Freezing one spin at a time: a lower bound for a sawtooth ring of 7 triangles in the attractive Hubbard model

The 14 sites have one orbital each, and the 21 bonds are 1–2–…–7, 1–7, 1–8, 1–9, 2–8, 2–10, 3–10, 3–11, 4–11, 4–12, 5–12, 5–13, 6–13, 6–14, 7–9 and 7–14. The Hamiltonian is H = −t Σ hᵢⱼ + U Σ nᵢ↑nᵢ↓, where hᵢⱼ = Σσ (c†ᵢσ cⱼσ + h.c.) hops along a bond. Here t = 1 and U = −2, so energies are in units of t.

We bound E₀, the lowest energy of this finite lattice model with 14 electrons, from below using only 14×14 matrices.

Bounds are rounded outwards (lower ones down, upper ones up, after a tiny safety margin that can shift even round values), unless marked “about”. Gaps and percentages come from the printed numbers.

The one-electron levels are −3.2361, −2.5302 (twice), −1.0442 (twice), −0.1039 (twice), 1.2361, 1.2833 (twice), 1.4892 (twice) and 1.9059 (twice), so 14 free electrons close a shell below a gap of 1.3400. Minimizing the one-body part and the interaction separately gives about −35.19. From above, the best determinant found gives −28.4666 and a matrix-product state of bond dimension 200 gives E₀ ≤ −29.2065, a correlation energy of 0.7399.

Every multiplet has a state with seven electrons of each spin. Write H = H↑ + H↓, where H↑ has the up spins' one-body terms and half of the interaction. The down electrons don't move in H↑ (a Falicov–Kimball model), so its minimum is found by freezing them on seven sites, lowering those by 1, and filling the lowest seven levels. H↓ has the same minimum. There are 3,432 patterns, in 266 symmetry classes, and all were bounded in interval arithmetic in 0.02 s. These are the lowest eight and the highest two. A bond is cut if just one of its ends holds a frozen electron.

frozen on | equivalent patterns | bonds cut | moving electrons there | energy ≥
{8, 9, 10, 11, 12, 13, 14} | 1 | 14 | 4.76 | −14.9962
{6, 8, 9, 10, 11, 12, 13} | 14 | 14 | 4.67 | −14.8697
{3, 8, 9, 10, 11, 12, 13} | 7 | 12 | 4.51 | −14.7985
{2, 8, 9, 10, 11, 12, 13} | 14 | 12 | 4.51 | −14.7984
{1, 8, 9, 10, 11, 12, 13} | 14 | 12 | 4.50 | −14.7978
{4, 6, 8, 9, 10, 11, 13} | 14 | 14 | 4.57 | −14.7444
{4, 7, 8, 9, 10, 11, 13} | 7 | 14 | 4.57 | −14.7439
{3, 7, 8, 9, 10, 12, 13} | 7 | 14 | 4.57 | −14.7433
{1, 2, 3, 4, 6, 7, 8} | 7 | 12 | 3.99 | −14.1260
{1, 2, 3, 4, 5, 6, 7} | 1 | 14 | 3.88 | −14.0001

With {8, 9, 10, 11, 12, 13, 14} frozen, the filled levels are −3.562, −2.930 (twice), −1.719 (twice) and −1.069 (twice), and the next is 0.562. No pattern cuts more than its 14 bonds. Before rounding, the filled levels add up to the table's first energy, so E₀ ≥ 2×(−14.9962) = −29.9924. That closes 87% of the distance from −35.19 to the upper bound and leaves 106% of the correlation energy.

Nothing yet makes the frozen and the moving electrons share one density, as the two spins do at Sᶻ = 0 in any multiplet. Adding Σ wᵢ(nᵢ↑ − nᵢ↓) to H↑ and subtracting it from H↓ leaves H unchanged, and keeps the halves mirror images. A moving electron now pays wᵢ and a frozen one −wᵢ. The table gives mean densities per spin and site for the pattern above, each rounded on its own, and tuned values of w, with w₁ = 0.

equivalent sites | frozen | moving | trial state | w
1, 2, 3, 4, 5, 6, 7 | 0 | 0.32 | 0.39 | 0
8, 9, 10, 11, 12, 13, 14 | 1 | 0.68 | 0.61 | −0.16

lowest patterns now | bonds cut | filled levels' sum ≥ | Σw over the pattern | energy ≥
{8, 9, 10, 11, 12, 13, 14} | 14 | −15.7672 | −1.12 | −14.6472
{6, 8, 9, 10, 11, 12, 13} | 14 | −15.6037 | −0.96 | −14.6437
{4, 6, 8, 9, 10, 11, 13} | 14 | −15.4413 | −0.8 | −14.6413
{4, 7, 8, 9, 10, 11, 13} | 14 | −15.4410 | −0.8 | −14.6410
{4, 6, 8, 9, 10, 12, 13} | 14 | −15.4404 | −0.8 | −14.6404
{3, 7, 8, 9, 10, 12, 13} | 14 | −15.4403 | −0.8 | −14.6403

So E₀ ≥ 2×(−14.6472) = −29.2944, and the gap shrinks by 89%, to 12% of the correlation energy. For other U and electron numbers N the same steps give:

U | N | a lowest pattern at w = 0 | bonds cut | E₀ ≥ | with tuned w | E₀ ≤ (determinant)
−4 | 14 | {8, 9, 10, 11, 12, 13, 14} | 14 | −40.159 | −39.130 | −36.705
0.5 | 14 | {1, 2, 3, 4, 5, 6, 7} | 14 | −19.746 | −19.482 | −19.400
2 | 14 | {1, 2, 3, 4, 5, 6, 7} | 14 | −15.993 | −15.013 | −14.079
4 | 14 | {1, 2, 3, 4, 5, 6, 7} | 14 | −12.159 | −10.757 | −7.524
8 | 14 | {1, 2, 3, 4, 5, 6, 7} | 14 | −7.476 | −6.487 | −3.538
16 | 14 | {1, 2, 3, 4, 5, 6, 7} | 14 | −3.816 | −3.465 | −1.755
−2 | 8 | {1, 2, 4, 6} | 14 | −22.301 | −22.169 | −21.239
−2 | 10 | {1, 2, 3, 5, 6} | 14 | −25.470 | −25.310 | −24.475
−2 | 12 | {5, 6, 8, 9, 10, 11} | 14 | −27.655 | −27.561 | −26.357
−2 | 16 | {1, 8, 9, 10, 11, 12, 13, 14} | 14 | −30.050 | −29.495 | −28.599
−2 | 18 | {1, 4, 8, 9, 10, 11, 12, 13, 14} | 14 | −30.105 | −29.678 | −28.732
−2 | 20 | {1, 3, 5, 8, 9, 10, 11, 12, 13, 14} | 14 | −30.134 | −29.848 | −28.850